A two-dimensional exciton near a dielectric interface

At the distance d = 0.25 begins a medium with 1/9 times the permittivity, so v = 1/r + 0.8/√(r² + 0.25). In excitonic units the relative motion in the continuum plane has H = −½∇² + V, with V = −v. Enclose E, the lowest level with angular momentum m = 1.

Bounds are rounded outwards (lower ones down, upper ones up), and coefficients so as to lower each tangent and raise the parabola. Gaps and percentages come from the printed numbers.

On radial functions, with measure r dr, H = −½(d²/dr² + (1/r)d/dr) + 0.5/r² + V. Near 0, v ≈ 1/r + 1.6, and far out v ≈ 1.8/r − 0.1/r³. Since V ≥ −1.8/r, the Coulomb level with no nodes, n = 3/2, gives E ≥ −1.8²/(2·1.5²) = −18/25. V is convex in 1/r, so it lies above its tangent at r = 1.3, −0.075 − 1.651/r. Hence E ≥ −0.075 − 1.651²/(2·1.5²) ≥ −0.681. V is concave in r², so it lies below the parabola −1.154 + 0.07178r² that touches at r = 2.3. Its frequency is ω = √0.14356, so E ≤ −1.154 + 2ω ≤ −0.396.

The positive function ψ = r (r + 0.32)^(0.1536) exp(−(86/75)r) has
  Hψ/ψ = V − 3698/5625 + 1/r + 0.896128/(r + 0.32) + 0.06500352/(r + 0.32)².
Interval arithmetic shows that this exceeds −0.66 everywhere, so by Barta's theorem E does too.
Some values, each from the unrounded v:
r | r·v | V | tangent | parabola | Hψ/ψ
0.06 | 1.10 | −18.3 | −27.6 | −1.15 | 0.562
0.2 | 1.30 | −6.49 | −8.33 | −1.15 | −0.179
0.5 | 1.57 | −3.13 | −3.38 | −1.14 | −0.599
0.9 | 1.70 | −1.89 | −1.91 | −1.10 | −0.656
1 | 1.72 | −1.72 | −1.73 | −1.08 | −0.657
2 | 1.78 | −0.888 | −0.901 | −0.867 | −0.647
3 | 1.79 | −0.596 | −0.625 | −0.508 | −0.645
5 | 1.80 | −0.359 | −0.405 | 0.641 | −0.646
9 | 1.80 | −0.200 | −0.258 | 4.66 | −0.649

Temple's E ≥ ⟨H⟩ − variance/(ρ − ⟨H⟩) needs a floor ρ under all but one level of m = 1. The tangent at r = 3.5, with n = 5/2, gives −0.0046 − 1.777²/(2·2.5²) ≥ −0.2573. That is used as ρ. The trial φ = r (1 + (11/15)r)exp(−1.4r) has Hφ = r (64/75 − (539/750)r)exp(−1.4r) + (V + 1/r)φ, so ⟨H⟩ ≈ 0.5696 − 1.2142 = −0.6446, the first term being kinetic, with variance 0.00158. Subtracting 0.00158/0.387 gives E ≥ −0.6487.

Lehmann's and Ritz's bounds from r (1 + (α − 2/3)r)exp(−αr), with a geometric sequence of α chosen afresh in each row. The moments (uncertified) are Ritz's, and the variance is that of the mixture with the highest Temple bound. Gaps are relative to the binding at the best upper bound.
functions | first α | ratio | ⟨r⟩ | ⟨v⟩ | variance | lower | upper | gap/binding | seconds, given the α
1 | 1.4 | – | 1.82 | 1.21 | 0.0016 | −0.6487 | −0.6445 | 0.0065 | 0.006
2 | 1.2 | 1.5 | 1.86 | 1.20 | 5.3e-5 | −0.64563 | −0.64549 | 2.2e-4 | 0.008
3 | 1.2 | 1.3 | 1.86 | 1.20 | 3.0e-5 | −0.645568 | −0.645505 | 9.8e-5 | 0.09
5 | 0.9 | 1.5 | 1.86 | 1.20 | 5.9e-6 | −0.6455134 | −0.6455080 | 8.4e-6 | 0.01
8 | 0.6 | 1.5 | 1.86 | 1.20 | 2.9e-8 | −0.645510664 | −0.645510600 | 9.9e-8 | 0.02

So −0.645510664 ≤ E ≤ −0.645510600. Half of the variance comes from r < 0.64 with one function, and from r < 8.6 with 8. Relative to the binding energy, the earlier lower bounds fall short of the best upper one by 12% (Coulomb), 5.5% (tangent) and 2.2% (Barta).

Some low levels:
m, level | tangent | parabola | lower | upper
0, 1 | −3.443 | −1.336 | −3.20190 | −3.20189
1, 1 | −0.681 | −0.396 | −0.64552 | −0.64551
0, 2 | −0.681 | −0.1791 | −0.56021 | −0.56019
2, 1 | −0.2573 | −0.1791 | −0.25490 | −0.25489
1, 2 | −0.2573 | −0.1009 | −0.24368 | −0.24366
0, 3 | −0.2573 | −0.0646 | −0.22280 | −0.22279
So 2p lies at least 0.0853 below 2s, with which 1/r makes it degenerate. The first two s levels' upper bounds give binding energies in the ratio 5.7, against 9 for 1/r.